An undecomino in the magnetic field B = 1.5

■ · · · ·
■ ■ ■ ■ ■
■ ■ ■ ■ ■

These unit squares have the origin at the picture's lower left corner. Bound the lowest eigenvalue λ₁ of the continuum (−i∇ − A)², with curl A = B and hard walls.

Bounds, including that on |A|, are rounded outwards (lower ones down, upper ones up). Percentages come from the printed bounds.

The flux is 1.5×11/2π = 2.63 quanta. Take A = B(−0.1x − 0.7y + 1, 0.3x + 0.1y − 0.8).

hull corner | A/B | squared
(0, 0) | (1, −0.8) | 1.64
(5, 0) | (0.5, 0.7) | 0.74
(5, 2) | (−0.9, 0.9) | 1.62
(1, 3) | (−1.2, −0.2) | 1.48
(0, 3) | (−1.1, −0.5) | 1.46

So |A| ≤ 1.29B, and by the triangle inequality no √λₙ moves faster than 1.29 per unit of B. If the bound so carried for level n exceeds Ritz value n − 1, Lehmann–Goerisch restores tight lower bounds below n. Each step thus spends at least one level. At B = 0, where Lehmann–Goerisch starts the chain from Liu's bound on a higher level, 2.8426 ≤ λ₁ ≤ 2.8427. Each row carries one bound to the next field, checks it against the Ritz value below it, and encloses λ₁ there.

at the old B | new B | carried bound | Ritz | λ₁
λ₁₈ ≥ 27.43 | 0.15 | (√27.43 − 0.1935)² ≥ 25.44 | λ₁₇ ≤ 25.13 | 2.845 to 2.846
λ₁₇ ≥ 24.97 | 0.22 | (√24.97 − 0.0903)² ≥ 24.07 | λ₁₆ ≤ 23.97 | 2.848 to 2.849
λ₁₆ ≥ 23.78 | 0.24 | (√23.78 − 0.0258)² ≥ 23.52 | λ₁₅ ≤ 23.29 | 2.849 to 2.850
λ₁₅ ≥ 23.13 | 0.28 | (√23.13 − 0.0516)² ≥ 22.63 | λ₁₄ ≤ 22.46 | 2.851 to 2.852
λ₁₄ ≥ 22.25 | 0.32 | (√22.25 − 0.0516)² ≥ 21.76 | λ₁₃ ≤ 21.61 | 2.854 to 2.855
λ₁₃ ≥ 21.48 | 0.45 | (√21.48 − 0.1677)² ≥ 19.95 | λ₁₂ ≤ 19.87 | 2.865 to 2.866
λ₁₂ ≥ 19.85 | 0.7 | (√19.85 − 0.3225)² ≥ 17.08 | λ₁₁ ≤ 16.95 | 2.897 to 2.898
λ₁₁ ≥ 16.93 | 0.75 | (√16.93 − 0.0645)² ≥ 16.40 | λ₁₀ ≤ 16.25 | 2.905 to 2.906
λ₁₀ ≥ 16.22 | 0.89 | (√16.22 − 0.1806)² ≥ 14.79 | λ₉ ≤ 14.73 | 2.930 to 2.931
λ₉ ≥ 14.69 | 1.07 | (√14.69 − 0.2322)² ≥ 12.96 | λ₈ ≤ 12.84 | 2.969 to 2.970
λ₈ ≥ 12.81 | 1.15 | (√12.81 − 0.1032)² ≥ 12.08 | λ₇ ≤ 11.96 | 2.989 to 2.990
λ₇ ≥ 11.94 | 1.25 | (√11.94 − 0.129)² ≥ 11.06 | λ₆ ≤ 10.96 | 3.015 to 3.016
λ₆ ≥ 10.93 | 1.31 | (√10.93 − 0.0774)² ≥ 10.42 | λ₅ ≤ 10.35 | 3.032 to 3.033
λ₅ ≥ 10.26 | 1.5 | (√10.26 − 0.2451)² ≥ 8.749 | λ₄ ≤ 8.105 | 3.09041 to 3.09046

After 14 steps with 801 quintic functions (2.2 s), 3.09041 ≤ λ₁ ≤ 3.09046, a width of 0.020% of the magnetic shift, which is about 3.09046 − 2.8426 = 0.24786. Also 4.101 ≤ λ₂ ≤ 4.102 and 5.790 ≤ λ₃ ≤ 5.792. The Landau bound λ₁ ≥ B reaches 49% of λ₁, and the diamagnetic bound, which is the field-free 2.8426, reaches 92%. Uncertified, the field-free state has the position covariance C ≈ [0.848, −0.009; −0.009, 0.133], so its shift B² det C/tr C ≈ 0.258 in the best linear gauge is 1.04 times the true one.